The three lowest ¹D° levels of O⁶⁺, with all forces screened at κ = 0.03

Two electrons move in continuous space around a fixed nucleus of charge 8. In atomic units,
H = p₁²/2 + p₂²/2 − 8exp(−0.03r₁)/r₁ − 8exp(−0.03r₂)/r₂ + exp(−0.03r₁₂)/r₁₂.
The ¹D° sector has L = 2, odd parity and symmetry in the positions of 1 and 2. It has no s orbitals, so its continuum starts at E∞, the screened 2p energy of O⁷⁺. Enclose its lowest levels E₁ ≤ E₂ ≤ E₃, relative to the binding energies Bₖ = E∞ − Eₖ, taking the bound on E₄ from a homotopy.

Bounds and the final ranges are rounded outwards (lower ends down, upper ends up), but Ritz values along the path to the nearest. Gaps, shortfalls and margins come from the printed numbers, unless stated otherwise.

The start. Dropping exp(−0.03r₁₂)/r₁₂ leaves H(0), two electrons in −8exp(−0.03r)/r. Counting nodes in interval arithmetic gives −7.7622334190 ≤ E∞ ≤ −7.7622334188. Every other orbital with l ≥ 1 lies above −3.4, and twice that exceeds E∞, so below E∞ one electron stays in 2p. Screening raises a level by between 0 and 0.24:
orbital | Coulomb | screened ≥ | Coulomb + 0.24
3d | −3.55556 | −3.32026 | −3.31556
4d | −2.00000 | −1.76921 | −1.76000
5d | −1.28000 | −1.05486 | −1.04000
6d | −0.88889 | −0.67040 | −0.64889
7d | −0.65306 | −0.44216 | −0.41306
8d | −0.50000 | −0.29742 | −0.26000
9d | −0.39506 | −0.20148 | −0.15506
10d | −0.32000 | −0.13599 | −0.08000
Adding E∞, the lowest ¹D° levels of H(0) are at least −11.0825 (2p3d), −9.5315 (2p4d), −8.8171 (2p5d), −8.4327 (2p6d), −8.2044 (2p7d), −8.0597 (2p8d), −7.9638 (2p9d) and −7.8983 (2p10d).

The homotopy. H(t) = H(0) + t exp(−0.03r₁₂)/r₁₂ increases with t, so a lower bound on a level holds for all later t. Each step picks a t at which level j is still under the known bound ρ on level j + 1, and bounds level j by Temple's inequality, Eⱼ ≥ ⟨H⟩ − σ²/(ρ − ⟨H⟩), for a function of 156 terms with variance σ². It starts from H(0)'s level 5, and rounds each bound down:
t | known | ⟨H(t)⟩ | σ² | new
1 | E₅ ≥ −8.2044 | −8.26533 | 2.12e-6 | E₄ ≥ −8.2654
So the index falls from 5 to 4, and that level's Ritz value at t = 1 is −8.2653.

The lowest Ritz values along the path, in the homotopy's space of 156 terms:
t | E₁ | E₂ | E₃ | E₄
0 | −11.0824 | −9.5314 | −8.8171 | −8.4326
0.25 | −10.9048 | −9.4284 | −8.7518 | −8.3887
0.5 | −10.7303 | −9.3278 | −8.6884 | −8.3462
0.75 | −10.5590 | −9.2298 | −8.6269 | −8.3051
1 | −10.3909 | −9.1345 | −8.5672 | −8.2653

Temple and Lehmann. Take the bound on E₄ as ρ = −8.2654. No level lies between E₃ and ρ, so (H − E₃)(H + 8.2654) ≥ 0. Any ψ with ⟨H⟩ < −8.2654 and variance σ² then gives E₃ ≥ ⟨H⟩ − σ²/(−8.2654 − ⟨H⟩). Temple's bound uses the third Rayleigh–Ritz function, and Lehmann's the function that maximizes the right-hand side, among
ψ = [Aw₂P(Ω) + Aw₁P(Ω − 2)] exp(−4r₁ − 1.8r₂) + Aw₂P(Ω − 2) exp(−6r₁ − 6r₂) + (1 ↔ 2),
where wⱼ = xⱼ + iyⱼ, A = w₁z₂ − z₁w₂, and each P(n) is any polynomial of degree n in r₁, r₂, r₁₂ (absent for n < 0). The table gives the Ritz upper bound, that function's variance, the two lower bounds, and the gap from Lehmann to Ritz.
Ω | terms | Ritz | σ² | Temple | Lehmann | gap/B₃ | seconds
1 | 4 | −4.53 | 12.9 | – | – | – | 0.1
2 | 12 | −8.39 | 0.521 | −12.6 | −9.14 | 0.93 | 0.4
3 | 28 | −8.549 | 0.0889 | −8.87 | −8.596 | 0.058 | 0.7
4 | 55 | −8.5658 | 0.0107 | −8.602 | −8.5681 | 0.0029 | 1
5 | 96 | −8.56712 | 8.51e-4 | −8.5700 | −8.56726 | 1.7e-4 | 3
6 | 154 | −8.5671918 | 4.12e-5 | −8.56733 | −8.5671970 | 6.5e-6 | 6
Up to Ω = 1 the Ritz value exceeds −8.2654, so no lower bound is given. Interval arithmetic certifies −8.5671970 ≤ E₃ ≤ −8.5671918, and the upper bound gives the scale B₃ ≈ 0.8050.

A certificate of 10 terms:
ψ = (1 + 0.145r₁₂ − 0.79r₂² − 0.135r₂r₁₂ + 0.215r₂³ + 0.0276r₂²r₁₂) Aw₂ exp(−4r₁ − 1.8r₂) + (−0.113 + 0.0456r₂) Aw₁ exp(−4r₁ − 1.8r₂) + (2.58r₂ + 2.66r₁) Aw₂ exp(−6r₁ − 6r₂) + (1 ↔ 2)
has ⟨H⟩ ≈ −8.5411 and σ² ≈ 0.0158. Subtracting 0.0158/0.2757 gives E₃ ≥ −8.599, which is 0.040 B₃ short of the upper bound. Refitting without each term in turn, with unrounded coefficients, multiplies the shortfall by 14, 1.6, 17, 1.5, 18, 1.4, 1.6, 1.3, 1.8, 1.7.

What mattered for E₃. With the space at Ω = 5 restricted in one way at a time, the unrounded bounds lie this far from the unrounded Ritz value at Ω = 6, in units of B₃:
restriction | terms | Ritz above | Lehmann below
full space | 96 | 8.4e-5 | 7.4e-5
without exp(−6r₁ − 6r₂) | 76 | 2.2e-4 | 2.4e-4
no r₁₂ in P | 41 | 3.9e-4 | 0.012
even powers of r₁₂ in P | 60 | 1.2e-4 | 0.0033
P linear in r₁₂ | 68 | 8.6e-5 | 2.7e-4
P quadratic in r₁₂ | 84 | 8.4e-5 | 8.2e-5
only the factor Aw₂ | 76 | 1.0e-4 | 1.1e-4

Level 2. The lower bound on E₃, rounded down, now serves as ρ = −8.568, with
ψ = [Aw₂P(Ω) + Aw₁P(Ω − 2)] exp(−4r₁ − 2.3r₂) + Aw₂P(Ω − 2) exp(−6r₁ − 6r₂) + (1 ↔ 2).
Ω | terms | Ritz | σ² | Temple | Lehmann | gap/B₂ | seconds
1 | 4 | −8.9 | 0.509 | −10.5 | −10.4 | 1.1 | 0.1
2 | 12 | −9.113 | 0.108 | −9.32 | −9.162 | 0.036 | 0.4
3 | 28 | −9.1332 | 0.0109 | −9.153 | −9.1352 | 0.0015 | 0.8
4 | 55 | −9.13440 | 7.21e-4 | −9.1357 | −9.13451 | 8.0e-5 | 1
5 | 96 | −9.1344494 | 2.56e-5 | −9.134495 | −9.1344548 | 3.9e-6 | 3
6 | 154 | −9.134450657 | 1.103e-6 | −9.1344527 | −9.13445114 | 3.5e-7 | 5
At Ω = 2, by the unrounded values, Lehmann gives up about 0.014 in ⟨H⟩ to cut σ² from 0.108 to 0.0325. So −9.13445114 ≤ E₂ ≤ −9.134450657, and the upper bound gives the scale B₂ ≈ 1.372.

A certificate of 9 terms:
ψ = (1 − 0.351r₂ + 0.0634r₁₂ − 0.0878r₁r₂ + 0.0928r₁r₁₂ − 0.0173r₁₂² − 0.114r₂³ + 0.0493r₁r₂² − 0.0506r₁r₂r₁₂) Aw₂ exp(−4r₁ − 2.3r₂) + (1 ↔ 2)
has ⟨H⟩ ≈ −9.12698 and σ² ≈ 0.00626. Subtracting 0.00626/0.55898 gives E₂ ≥ −9.1382, which is 0.0027 B₂ short of the upper bound. Refitted without each term in turn, the shortfall grows by factors of 82, 13, 2.2, 1.9, 2.2, 1.9, 200, 1.8, 2.0.

Where the slack in E₂ is. By quadrature, each range of the larger distance holds these shares of the Ritz function's probability and variance:
max(r₁, r₂) | probability at Ω = 5 | σ² at Ω = 2 | σ² at Ω = 5
below 0.2 | < 0.1% | 2.8% | 23.2%
0.2 to 0.9 | 5.6% | 64.0% | 41.9%
0.9 to 3 | 44.4% | 24.8% | 21.1%
3 to 8 | 50.0% | 8.4% | 13.3%
above 8 | < 0.1% | < 0.1% | 0.5%

Level 1. The lower bound on E₂, rounded down, now serves as ρ = −9.14, with
ψ = [Aw₂P(Ω) + Aw₁P(Ω − 2)] exp(−4r₁ − 3r₂) + Aw₂P(Ω − 2) exp(−6r₁ − 6r₂) + (1 ↔ 2).
Ω | terms | Ritz | σ² | Temple | Lehmann | gap/B₁ | seconds
0 | 1 | −10.247 | 0.472 | −10.68 | −10.68 | 0.16 | 0.07
1 | 4 | −10.38039 | 0.0579 | −10.428 | −10.401 | 0.0078 | 0.1
2 | 12 | −10.39058 | 0.00410 | −10.3939 | −10.39136 | 3.0e-4 | 0.5
3 | 28 | −10.390903 | 2.06e-4 | −10.39107 | −10.390957 | 2.1e-5 | 0.9
4 | 55 | −10.39091199 | 1.17e-5 | −10.3909214 | −10.3909190 | 2.7e-6 | 2
So −10.3909190 ≤ E₁ ≤ −10.39091199, and the upper bound gives the scale B₁ ≈ 2.629.

A certificate of 8 terms:
ψ = (1 + 0.5r₂ + 0.16r₁₂ − 0.083r₁r₂ + 0.093r₁r₁₂ − 0.023r₁₂² + 0.12r₂³) Aw₂ exp(−4r₁ − 3r₂) + (0.017r₁₂) Aw₁ exp(−4r₁ − 3r₂) + (1 ↔ 2)
has ⟨H⟩ ≈ −10.39033 and σ² ≈ 0.00217. Subtracting 0.00217/1.25033 gives E₁ ≥ −10.3921, which is 4.5e-4 B₁ short of the upper bound. Refitted without each term in turn, the shortfall grows by factors of 140, 28, 4.8, 1.8, 1.8, 1.5, 8.3, 1.1.

Uncertified moments of three trial functions for E₁, where a cusp is the mean logarithmic slope of ψ/A at contact:
function | Ritz, Ω = 2 | Lehmann, Ω = 2 | Ritz, Ω = 4
⟨r₁⟩ = ⟨r₂⟩ | 1.030 | 1.016 | 1.032
⟨r₁₂⟩ | 1.630 | 1.605 | 1.634
⟨1/r₁₂⟩ | 0.6959 | 0.7053 | 0.6950
cusp in r₁ (Kato's value: −4) | −4.005 | −4.002 | −4.000

What the starting level buys:
start at t = 0 | steps in t | E₄ ≥ | margin over E₃'s upper bound, in B₃
E₄ ≥ −8.4327 | none | −8.4327 | 0.17
E₅ ≥ −8.2044 | 1 | −8.2654 | 0.37
E₆ ≥ −8.0597 | 1, 1 | −8.2654 | 0.37
E₇ ≥ −7.9638 | 1, 1, 1 | −8.2654 | 0.37
E₈ ≥ −7.8983 | 1, 1, 1, 1 | −8.2654 | 0.37

What follows. One unit of energy is about 27.211 eV, and the approximate values come from the lower ends. The last 2 columns show how far each lower bound falls short of the best upper one, divided by that level's scale.
k | Bₖ | ≈ Bₖ in eV | H(0) | Lehmann
1 | 2.62867857 to 2.62868559 | 71.5 | 0.26 | 2.7e-6
2 | 1.372217238 to 1.372217722 | 37.3 | 0.29 | 3.5e-7
3 | 0.8049583 to 0.8049636 | 21.9 | 0.31 | 6.5e-6
The fourth ¹D° level is bound by at most 0.51.